Two-electron density-matrix bounds for bromine trifluoride (BrF₃), (4e, 4o)

The model geometry is planar C2v, with these bond lengths in Å: Br–F1 1.75; Br–F2, Br–F3 1.81. Angle: F1–Br–F2 86°. H is the Coulomb Hamiltonian of 4 electrons in the 4 natural orbitals of a ¹A₁ CASSCF/cc-pVDZ solution, with 29 inner orbitals (13 a₁, 2 a₂, 6 b₁, 8 b₂) kept full. This finite model is defined by its integrals in double precision, and its lower bounds say nothing about the continuum.

Orbitals (C2v labels; main atomic weights):
1 (a₁): σ*(Br–F2, Br–F3); F2/F3 2p 76%, Br 4p 11%
2 (a₁): σ(Br–F1); F1 2p 66%, Br 4p 24%
3 (a₁): σ*(Br–F1); Br 4p 50%, F1 2p 30%
4 (b₂): σ*(Br–F2, Br–F3); Br 4p 58%, F2/F3 2p 33%

The determinant Φ with occupations |2200⟩ lies at −2870.4571 hartree. E is H's lowest singlet eigenvalue, in millihartree (mEh) from there, and −E will be called the correlation energy. How closely does each positivity condition bound E, and what does it forbid?

Energy bounds are rounded outwards (lower ones down, upper ones up). The gaps and percentages that follow come from the printed numbers, and are rounded up where marked ≤ and down where marked ≥.

⟨H⟩ is linear in the one- and two-electron density matrices (the moments), so its minimum under conditions that every state obeys is a lower bound, here certified in interval arithmetic. The minimizing moments are called the optimum. With annihilators a, occupations n = a†a and their total N, ⟨B†B⟩ ≥ 0 for any linear combination B of monomials aa (D), a†a† (Q) or a†a (G). For aaa (T1) or a†aa (T2), the three-electron terms cancel in ⟨B†B + BB†⟩ ≥ 0. The moments are spin-invariant, and obey the sum rules ⟨X(N − 4)⟩ = ⟨XS_z⟩ = 0 for X = 1 or a†a. So the 4 electrons form 3 singlet and 3 triplet pairs, as do the 4 holes. The 53 distinct moments fill blocks of these sizes.
operators | A₁ | B₂
D, Q, spin 0 | 7 | 3
D, Q, spin 1 | 3 | 3
G, spin 0 | 10 | 6
G, spin 1 | 10 | 6
T1, spin 1/2 | 11 | 9
T1, spin 3/2 | 1 | 3
T2, spin 1/2 | 36 | 28
T2, spin 3/2 | 12 | 12

H couples Φ by V = 201 mEh to a function with occupations |2020⟩ that lies Δ = 1164 above it, so those two alone reach about Δ/2 − √(V² + Δ²/4) = −34. Full CI (12 ¹A₁ functions) gives a state Ψ with the leading weights |2200⟩ 0.9488, |2020⟩ 0.0265, |0202⟩ 0.0205, |1102⟩ 0.0019, |1120⟩ 0.0015, |0022⟩ 0.0006 and occupations 1.954, 1.942, 0.057, 0.046. Ψ proves E ≤ −60.0941 and is numerically exact, so a lower bound's gap to that is its own slack. Among cheaper upper bounds, CISD (9 functions) gives −58.59 and CISDT (11 functions) gives −58.69.

In the ladder, Pauli caps each spin orbital at one electron. An eigenvalue is the least value of a condition's mean square over B with coefficients of norm 1, and the last column has those below −10⁻⁵ of the next two conditions, at each optimum.
conditions | E ≥ | gap | gap over −E | seconds | eigenvalues
D | −720 | 659.9059 | 1098% | 0.01 | Q −1.0, G −2.0
D+Pauli | −720 | 659.9059 | 1098% | 0.01 | Q −1.0, G −2.0
DQ | −75.45 | 15.3559 | 26% | 0.02 | G −0.028, T1 −0.028
DG | −60.721 | 0.6269 | 1.0% | 0.02 | Q −0.021, T1 −0.016
DQG | −60.2665 | 0.1724 | 0.29% | 0.03 | T1 −0.00029, T2 −0.00059
DQG+T1 | −60.1376 | 0.0435 | 0.072% | 0.04 | T2 −0.00036
DQG+T2 | −60.0942 | 0.0001 | ≤ 0.00017% | 0.08 | –
DQG+T1+T2 | −60.0942 | 0.0001 | ≤ 0.00017% | 0.1 | –

The D+Pauli optimum violates Q, for example on orbital 1 [σ*(Br–F2, Br–F3)]. For B = a†₁↑a†₁↓, B†B = (1−n₁↑)(1−n₁↓) = 1 − n₁↑ − n₁↓ + n₁↑n₁↓ has the mean 0.021 in Ψ, but −0.886 in that optimum. In all, Q closes 98% of the D+Pauli gap. Imposing this inequality alone gives E ≥ −415, or 47% of the gain from Q.

The DQ optimum violates G, for example on orbital 4 [σ*(Br–F2, Br–F3)]. For B = a†₄↑a₄↓, B†B = (1−n₄↑)n₄↓ = n₄↓ − n₄↑n₄↓ has the rounded mean 0.000 in Ψ, but −0.014 in that optimum. In all, G closes 99% of the DQ gap. Imposing this inequality alone gives E ≥ −62.60, or 85% of the gain from G.

The DG optimum violates Q, for example on orbitals 1 [σ*(Br–F2, Br–F3)], 2 [σ(Br–F1)] and 3 [σ*(Br–F1)]. Take B₁ = a†₃↑a†₃↓, B₂ = a†₂↑a†₂↓ and B₃ = a†₁↑a†₁↓.
rounded mean of | Ψ | DG
B₁†B₁ = (1−n₃↑)(1−n₃↓) = 1 − n₃↑ − n₃↓ + n₃↑n₃↓ | 0.971 | 0.970
B₂†B₂ = (1−n₂↑)(1−n₂↓) = 1 − n₂↑ − n₂↓ + n₂↑n₂↓ | 0.027 | 0.025
B₃†B₃ = (1−n₁↑)(1−n₁↓) = 1 − n₁↑ − n₁↓ + n₁↑n₁↓ | 0.021 | 0.020
B₁†B₂ = a₃↓a₃↑a†₂↑a†₂↓ = a†₂↑a†₂↓a₃↓a₃↑ | −0.162 | −0.163
B₁†B₃ = a₃↓a₃↑a†₁↑a†₁↓ = a†₁↑a†₁↓a₃↓a₃↑ | −0.011 | −0.025
B₂†B₃ = a₂↓a₂↑a†₁↑a†₁↓ = a†₁↑a†₁↓a₂↓a₂↑ | 0.003 | −0.013
For B = B₁ + 4B₂ + 2B₃, the last column gives ⟨B†B⟩ = 0.970 + 16×0.025 + 4×0.020 − 8×0.163 − 4×0.025 − 16×0.013 = −0.162, against 0.195 in Ψ. In all, Q closes 72% of the DG gap. Imposing this 3×3 block alone gives E ≥ −60.601, or 26% of the gain from Q. All of Q on these 3 orbitals gives E ≥ −60.348, or 82% of that gain.

The DQG optimum violates T1, for example on orbitals 1 [σ*(Br–F2, Br–F3)], 2 [σ(Br–F1)] and 4 [σ*(Br–F2, Br–F3)]. Take B₁ = a₄↑a₂↓a₂↑ and B₂ = a₄↑a₁↓a₁↑ (braces are anticommutators).
rounded mean of | Ψ | DQG
{B₁†, B₁} = n₂↑n₂↓n₄↑ + (1−n₂↑)(1−n₂↓)(1−n₄↑) = 1 − n₂↑ − n₂↓ − n₄↑ + n₂↑n₂↓ + n₂↑n₄↑ + n₂↓n₄↑ | 0.04702 | 0.04807
{B₂†, B₂} = n₁↑n₁↓n₄↑ + (1−n₁↑)(1−n₁↓)(1−n₄↑) | 0.00018 | 0.00015
{B₁†, B₂} = [n₄↑ + (1−n₄↑)]a†₂↑a†₂↓a₁↓a₁↑ = a†₂↑a†₂↓a₁↓a₁↑ | 0.00289 | 0.00425
In the last column the cross term's size exceeds the Cauchy–Schwarz limit √(0.04807×0.00015) = 0.00269. For B = B₁ − 8B₂, ⟨B†B + BB†⟩ = 0.04807 + 64×0.00015 − 16×0.00425 = −0.01033, against 0.01230 in Ψ. In all, T1 closes 75% of the DQG gap. Imposing this 2×2 block alone gives E ≥ −60.2357, or 24% of the gain from T1. All of T1 on these 3 orbitals gives E ≥ −60.2056, or 47% of that gain.

T2 closes 99.9% of the DQG gap. Its eigenvalue −0.00059 at that optimum belongs to B = 0.47 a†₁↓a₃↓a₂↑ − 0.35 n₄↓a₁↑ − 0.35 n₄↑a₁↑ + 0.30 a†₁↑a₃↑a₂↑ + 0.25 a†₁↓a₂↓a₁↑ + …

T2 closes 99.8% of the DQG+T1 gap. Its eigenvalue −0.00036 at that optimum belongs to B = 0.33 a†₁↓a₃↓a₂↑ − 0.33 n₄↑a₁↑ − 0.33 n₄↓a₁↑ + 0.32 a†₁↑a₃↑a₂↑ − 0.32 n₃↓a₂↑ + …

The optima's moments, here and above, are uncertified. In this selection, n with no arrow counts both spins.
rounded mean of | Ψ | DQG+T1+T2 | DQG+T1 | DQG | DQ
n₁ | 1.954 | 1.954 | 1.954 | 1.954 | 1.944
n₂ | 1.942 | 1.942 | 1.942 | 1.942 | 1.944
n₃ | 0.057 | 0.057 | 0.058 | 0.058 | 0.056
n₄ | 0.046 | 0.046 | 0.046 | 0.047 | 0.056
a†₃↑a†₃↓a₂↓a₂↑ | −0.162 | −0.162 | −0.162 | −0.162 | −0.195
a†₄↑a†₄↓a₁↓a₁↑ | −0.144 | −0.144 | −0.144 | −0.144 | −0.194
a†₃↑a†₃↓a₁↓a₁↑ | −0.011 | −0.011 | −0.010 | −0.016 | −0.016

So −60.0942 ≤ E ≤ −60.0941. CISD provably holds at least 58.59/60.2665 ≥ 97.2% of the correlation energy by DQG, and 58.59/60.0942 ≥ 97.4% by DQG+T1+T2.